The equation of state of the t–J model on the three-leg ladder

Spin-½ electrons move on an infinite one-dimensional lattice with sites A, B and C in each cell, and the operators c are projected so that no site is doubly occupied. Each cell's bonds, with the far end's cell offset in brackets, are of three types:
  α (legs): A–A(1), C–C(1)
  β (legs): B–B(1)
  γ (rungs): A–B, B–C
Coordination numbers are 3 for A and C, and 4 for B.

  H = Σ_bonds [−t T_ij + J(S_i·S_j − (1/4) n_i n_j)],

with T_ij = Σ_σ (c†_iσ c_jσ + h.c.), n_i = n_i↑ + n_i↓ and S_i the spin at i. Here t = 1 and J = 1.5. Let e(n) be the ground-state energy per site at n electrons per site. What do bounds on it prove about the chemical potential, the charge gap at n = 2/3 and phase separation?

Bounds are rounded outwards (lower ones down, upper ones up), the lines' intercepts down and trial values Φ up; a tiny safety margin can shift even round values. Percentages come from the printed numbers.

Lower bounds come from Anderson's argument. In a symmetry-averaged state equivalent terms have equal means, so one cell of H − μ Σ n_i has the same mean as any cluster operator h with the same total coefficient for each type of term. That mean is at least the lowest level of h over all particle numbers. The equivalent sites are A ~ C. The coefficients are optimized on the sites A0 B0 A1 B1 A2, and then on A0 B0 C0 A1 B1 C1 A2 B2 C2 B3, there with T_ij and S_i·S_j allowed on further pairs, in 6 s a point. Sites are named by position, so B1 is site B of cell 1. Upper bounds are from matrix-product states of bond dimension up to 56. The gap between the two is given relative to the energy that the upper bound gains over uncorrelated sites, filled at random.

At n = 2/3, with sites numbered from 1 as listed, the coefficients on five sites, at μ = −0.76, round to
  h = −0.91 T_13 − 1.09 T_35 − T_24 − 0.83 T_12 − 1.17 T_34 + 1.6 S_1·S_3 + 1.4 S_3·S_5 + 1.5 S_2·S_4 + 0.85 S_1·S_2 + 2.15 S_3·S_4 + 0.54 n_1 n_3 − 1.29 n_3 n_5 − 0.375 n_2 n_4 − 0.07 n_1 n_2 − 0.68 n_3 n_4 − 0.55 n_1 + 1.28 n_3 + 0.79 n_5 + 0.13 n_2 + 0.63 n_4.
With 0, 1, 2, … electrons the lowest levels are about 0.00, −1.77, −3.042, −3.040, −3.040, −2.87. The proved minimum gives e ≥ [−3.0419 − 0.76 × 2]/3 ≥ −1.521.

The table's other lower bounds, including all those on 10 sites, come from separate certificates that are not shown. Unless stated otherwise, what follows uses the better lower bound in each row. Each certificate holds at every density, as a line of slope μ below e(n).
n | lower bound, 5 sites | lower bound, 10 sites | upper bound | uncorrelated sites | gap | the better bound's line
1/9 | −0.380 | −0.377 | −0.363 | −0.008 | 3.9% | −0.02 − 3.214n
1/6 | −0.570 | −0.555 | −0.521 | −0.017 | 6.7% | −0.022 − 3.202n
1/3 | −1.073 | −0.916 | −0.863 | −0.069 | 6.7% | −0.294 − 1.866n
4/9 | −1.312 | −1.109 | −1.031 | −0.123 | 8.6% | −0.398 − 1.601n
1/2 | −1.374 | −1.196 | −1.099 | −0.156 | 10% | −0.447 − 1.498n
2/3 | −1.521 | −1.377 | −1.257 | −0.278 | 12% | −0.843 − 0.801n
7/9 | −1.595 | −1.452 | −1.342 | −0.378 | 11% | −0.994 − 0.59n
5/6 | −1.628 | −1.484 | −1.389 | −0.434 | 9.9% | −1.008 − 0.572n
8/9 | −1.658 | −1.515 | −1.427 | −0.494 | 9.4% | −1.024 − 0.553n
Exactly, e(0) = 0.

Since e is convex, its slopes on either side of n lie between those of any chords to a lower and a higher density. The best chords give:
  n = 1/9: μ ≥ (−0.377 − 0)/(1/9) ≥ −3.40 and μ ≤ (−0.521 + 0.377)/(1/18) ≤ −2.59
  n = 1/6: μ ≥ (−0.555 − 0)/(1/6) ≥ −3.33 and μ ≤ (−0.863 + 0.555)/(1/6) ≤ −1.84
  n = 1/3: μ ≥ (−0.916 + 0.521)/(1/6) ≥ −2.37 and μ ≤ (−1.099 + 0.916)/(1/6) ≤ −1.09
  n = 4/9: μ ≥ (−1.109 + 0.521)/(5/18) ≥ −2.12 and μ ≤ (−1.389 + 1.109)/(7/18) ≤ −0.72
  n = 1/2: μ ≥ (−1.196 + 0.863)/(1/6) ≥ −2.00 and μ ≤ (−1.427 + 1.196)/(7/18) ≤ −0.59
  n = 2/3: μ ≥ (−1.377 + 0.863)/(1/3) ≥ −1.55 and μ ≤ (−1.427 + 1.377)/(2/9) ≤ −0.22
  n = 7/9: μ ≥ (−1.452 + 1.031)/(1/3) ≥ −1.27 and μ ≤ (−1.427 + 1.452)/(1/9) ≤ 0.23
  n = 5/6: μ ≥ (−1.484 + 1.099)/(1/3) ≥ −1.16 and μ ≤ (−1.427 + 1.484)/(1/18) ≤ 1.03
  n = 8/9: μ ≥ (−1.515 + 1.099)/(7/18) ≥ −1.07
The charge gap at n = 2/3, the jump of the slope, is at most −0.22 + 1.55 = 1.33. Chords cannot show that it is positive.

If two densities coexist, e is linear between them. That rules out these pairs, and any that enclose them:
  1/9 and 1/3: mixed with weights 3/4 and 1/4, they have energy at least −0.512, but e(1/6) ≤ −0.521;
  1/6 and 2/3: mixed with weights 2/3 and 1/3, they have energy at least −0.829, but e(1/3) ≤ −0.863;
  1/3 and 8/9: mixed with weights 7/10 and 3/10, they have energy at least −1.096, but e(1/2) ≤ −1.099.

At a given μ the density minimizes e − μn. A line a + sn and a trial value Φ of e − μn then require a + (s − μ)n ≤ Φ.
  At μ = −2.7 the state with n = 1/6 reaches −0.071, so n ≥ (−0.071 + 0.020)/(−3.214 + 2.7) ≥ 0.09 and n ≤ (−0.071 + 0.294)/(−1.866 + 2.7) ≤ 0.27.
  At μ = −2.1 the state with n = 1/6 reaches −0.171, so n ≥ (−0.171 + 0.020)/(−3.214 + 2.1) ≥ 0.13 and n ≤ (−0.171 + 0.398)/(−1.601 + 2.1) ≤ 0.46.
  At μ = −1.6 the state with n = 1/3 reaches −0.329, so n ≥ (−0.329 + 0.022)/(−3.202 + 1.6) ≥ 0.19 and n ≤ (−0.329 + 0.843)/(−0.801 + 1.6) ≤ 0.65.
  At μ = −1.1 the state with n = 1/2 reaches −0.549, so n ≥ (−0.549 + 0.294)/(−1.866 + 1.1) ≥ 0.33 and n ≤ (−0.549 + 1.024)/(−0.553 + 1.1) ≤ 0.87.